Heat-bath dynamics of the paths of a 3-state Markov chain

A doubly infinite sequence of the letters a, b, c is a stationary Markov chain, whose transition matrix is [[3,1,1], [2,2,1], [1,2,2]]/5. At rate 1 each site is redrawn given all the others. Bound the generator's gap Δ in equilibrium.

All bounds are rounded outwards (lower ones down, upper ones up). The percentage width comes from the printed bounds, as does the percentage after “at least”, which is rounded down.

Minus the generator is H = Σhᵢ, with projectors hᵢ = 1 − (conditional average over site i). In each context, with a dot for that site, the odds of a:b:c are
9:2:1 in a·a
3:2:2 in a·b
3:1:2 in a·c
6:4:1 in b·a
1:2:1 in b·b
1:1:1 in b·c
3:4:2 in c·a
1:4:4 in c·b
1:2:4 in c·c

Path coupling gives Δ ≥ κ if a one-site difference between two copies always heals faster, by κ, than it spreads. The difference heals at rate 1, and spreads at the total variation by which it shifts a neighbour's law. When the site beyond is a, b, c, that is:
difference | left | right | worst total
a/b | 9/28, 13/44, 2/9 | 9/44, 3/14, 1/6 | 15/28
a/c | 1/4, 8/33, 22/63 | 5/12, 20/63, 5/14 | 193/252
b/c | 5/42, 1/6, 10/63 | 7/33, 7/36, 5/21 | 17/42
So κ = 1 − 193/252 = 59/252.

On 2 free sites (in parentheses) between fixed ones, the slowest blocks of H are
a(aa,ab,ac,ba,bb,bc,ca,cb,cc)a: eigenvalues 0, 0.672, 0.916, 1.08, 1.33, …
b(aa,ab,ac,ba,bb,bc,ca,cb,cc)a: [[279,−66,−33,−144,0,0,−36,0,0], [−297,627,−33,0,−198,0,0,−99,0], [−297,−66,627,0,0,−132,0,0,−132], [−216,0,0,432,−144,−36,−36,0,0], [0,−99,0,−216,450,−36,0,−99,0], [0,0,−132,−216,−144,624,0,0,−132], [−216,0,0,−144,0,0,624,−176,−88], [0,−99,0,0,−198,0,−132,517,−88], [0,0,−132,0,0,−132,−132,−176,572]]/396, eigenvalues 0, 0.693, 0.899, 1.10, 1.31, …
c(aa,ab,ac,ba,bb,bc,ca,cb,cc)a: eigenvalues 0, 0.684, 0.906, 1.09, 1.32, …
c(aa,ab,ac,ba,bb,bc,ca,cb,cc)c: [[147,−21,−42,−56,0,0,−28,0,0], [−63,217,−42,0,−56,0,0,−56,0], [−63,−21,192,0,0,−36,0,0,−72], [−42,0,0,154,−42,−42,−28,0,0], [0,−14,0,−42,154,−42,0,−56,0], [0,0,−18,−42,−42,174,0,0,−72], [−42,0,0,−56,0,0,206,−36,−72], [0,−14,0,0,−56,0,−18,160,−72], [0,0,−18,0,0,−36,−18,−36,108]]/126, eigenvalues 0, 0.692, 0.879, 1.12, 1.31, …

A short certificate, checked exactly, is M = {h₁,h₂} + ΣᵢΣ_P aᵢ(P) Pᵢ ≥ 0, where h = ΣP, with one projector P for each context:
context | a₁, a₂ | 1 − Σa
a·a | 0.3, 0.31 | 0.39
a·b | 0.33, 0.28 | 0.39
a·c | 0.32, 0.29 | 0.39
b·a, b·c | 0.25, 0.36 | 0.39
b·b | 0.35, 0.26 | 0.39
c·a | 0.15, 0.46 | 0.39
c·b | 0.45, 0.16 | 0.39
c·c | 0.4, 0.21 | 0.39
The anticommutators have total weight 1 at distance 1, as in H², and farther terms commute and have products ≥ 0. So the translates of M add up to at most H² − 0.39H, and Δ ≥ 0.39.

The transfer matrix on a, b, c is [[3,1,1], [2,2,1], [1,2,2]]/5. From (5x − 1)²(x − 1) = 0 its top eigenvalue is 1, with left vector (7, 5, 4) and right (1, 1, 1). So P(aa) = 21/80, P(ab) = 7/80, P(ac) = 7/80, P(ba) = 1/8, P(bb) = 1/8, P(bc) = 1/16, P(ca) = 1/20, P(cb) = 1/10, P(cc) = 1/10.

Upper bounds. A test function Σₓe^(ikx)uₓ gives Δ ≤ f/S, its Dirichlet form over its variance, per site. Below, [w] is 1 where the string w occurs and 0 elsewhere. For u = [a] − [c] at k = 0, f sums probability × rate × |change|² over one direction of each move that contributes: a(b→a)a 7/200 × 3/4 × 1; a(b→a)b 7/200 × 3/7 × 1; a(b→a)c 7/400 × 1/2 × 1; a(c→a)a 7/400 × 3/4 × 4; a(c→a)b 7/200 × 3/7 × 4; a(c→a)c 7/200 × 1/2 × 4; a(c→b)a 7/400 × 1/6 × 1; a(c→b)b 7/200 × 2/7 × 1; a(c→b)c 7/200 × 1/6 × 1; b(b→a)a 1/20 × 6/11 × 1; b(b→a)b 1/20 × 1/4 × 1; b(b→a)c 1/40 × 1/3 × 1; b(c→a)a 1/80 × 6/11 × 4; b(c→a)b 1/40 × 1/4 × 4; b(c→a)c 1/40 × 1/3 × 4; b(c→b)a 1/80 × 4/11 × 1; b(c→b)b 1/40 × 1/2 × 1; b(c→b)c 1/40 × 1/3 × 1; c(b→a)a 1/25 × 1/3 × 1; c(b→a)b 1/25 × 1/9 × 1; c(b→a)c 1/50 × 1/7 × 1; c(c→a)a 1/50 × 1/3 × 4; c(c→a)b 1/25 × 1/9 × 4; c(c→a)c 1/25 × 1/7 × 4; c(c→b)a 1/50 × 4/9 × 1; c(c→b)b 1/25 × 4/9 × 1; c(c→b)c 1/25 × 2/7 × 1. S is the Fourier sum of the covariances at all distances, and both come from unrounded values. The best few distinct bounds from each length of string, with k the best multiple of π/2 or π/3 for each u:
u | mean | covariance at distance 0, 1, … | k | S | f | Δ ≤
[a] | 7/16 | 63/256, 91/1280, 119/6400 | 0 | 7/16 | 0.203 | 0.464
[c] | 1/4 | 3/16, 3/80, 3/400 | 0 | 9/32 | 0.166 | 0.591
[a] − [b] | 1/8 | 47/64, 51/320, 11/320 | 0 | 73/64 | 0.64104 | 0.563
[a] − [c] | 3/16 | 167/256, 243/1280, 319/6400 | 0 | 149/128 | 0.536 | 0.461
[aa] | 21/80 | 1239/6400, 567/6400, 819/32000 | 0 | 1407/3200 | 2357/8800 | 0.610
[cc] | 1/10 | 9/100, 3/100, 3/500 | 0 | 33/200 | 461/3150 | 0.887
[aaa] | 63/400 | 0.133, 0.0697, 0.0319 | 0 | 0.361 | 0.276 | 0.765
[ccc] | 1/25 | 24/625, 9/625, 3/625 | 0 | 99/1250 | 0.0949 | 1.20
Optimizing u on 2, 3, 4, 5 sites (6, 18, 54, 162 parameters, 0.2 s) gives Δ ≤ 0.44837, 0.44801, 0.44798, 0.44797 at k = 0.

Lower bounds. Let εₘ be the least nonzero level of m consecutive terms with the worst fixed boundary. Terms more than 1 apart commute, so their products are ≥ 0, and ‖h‖ ≤ 1. Squaring the block and adding its translates, as Knabe did, then gives Δ ≥ (mεₘ − 1)/(m − 1). Gosset and Mozgunov's weights j(m + 1 − j) on the terms give (35/32)(ε₅ − 1/7) at m = 5. More flexibly, a semidefinite program makes Σᵢⱼhᵢhⱼ/(m − |i − j|) − γΣhᵢ/m + Y⊗1 − 1⊗Y ≥ 0 on the block, where Y acts on the excited states of m − 1 terms, within each class of strings that they connect. Over all translates Y cancels and only distant products are missing, so H² ≥ γH and Δ ≥ γ.
m | largest matrix | εₘ ≥ | that boundary | Knabe | Gosset–Mozgunov | unknowns in Y | γ | seconds
2 | 9 | 0.6722 | a…a | 0.3444 | 0.3444 | 27 | 0.4406 | 0.05
3 | 27 | 0.5667 | a…a | 0.350 | 0.370 | 324 | 0.4469 | 0.2
4 | 81 | 0.5204 | c…a | 0.360 | 0.381 | 3159 | 0.44781 | 8
5 | 243 | 0.4959 | c…a | 0.369 | 0.386 | – | not run | 0.2

What mattered at m = 3. Each version of that inequality is limited by a worst block state (uncertified), whose products at distance 0, 1, … add up to about the best γ, in units of its energy. With Y = 0 it has 24, 50, 26% of its energy on successive terms, whereas Y forces equal shares.
version | % of its energy in the leading contexts | products by distance | γ
Y = 0 | a·a: 38, a·b: 18, b·a: 15, a·c: 12, the rest: 17 | 1.000, −0.650, 0.001 | 0.350
no products beyond distance 1 | a·a: 24, a·b: 16, b·a: 12, a·c: 12, the rest: 36 | 1.000, −0.559 | 0.4415
full | a·a: 20, a·b: 16, b·a: 13, a·c: 13, the rest: 38 | 1.000, −0.554, 0.001 | 0.4469

So 0.44781 ≤ Δ ≤ 0.44797, a width of 0.036% of the upper bound. The level ε₅ exceeds Δ by at least 10%.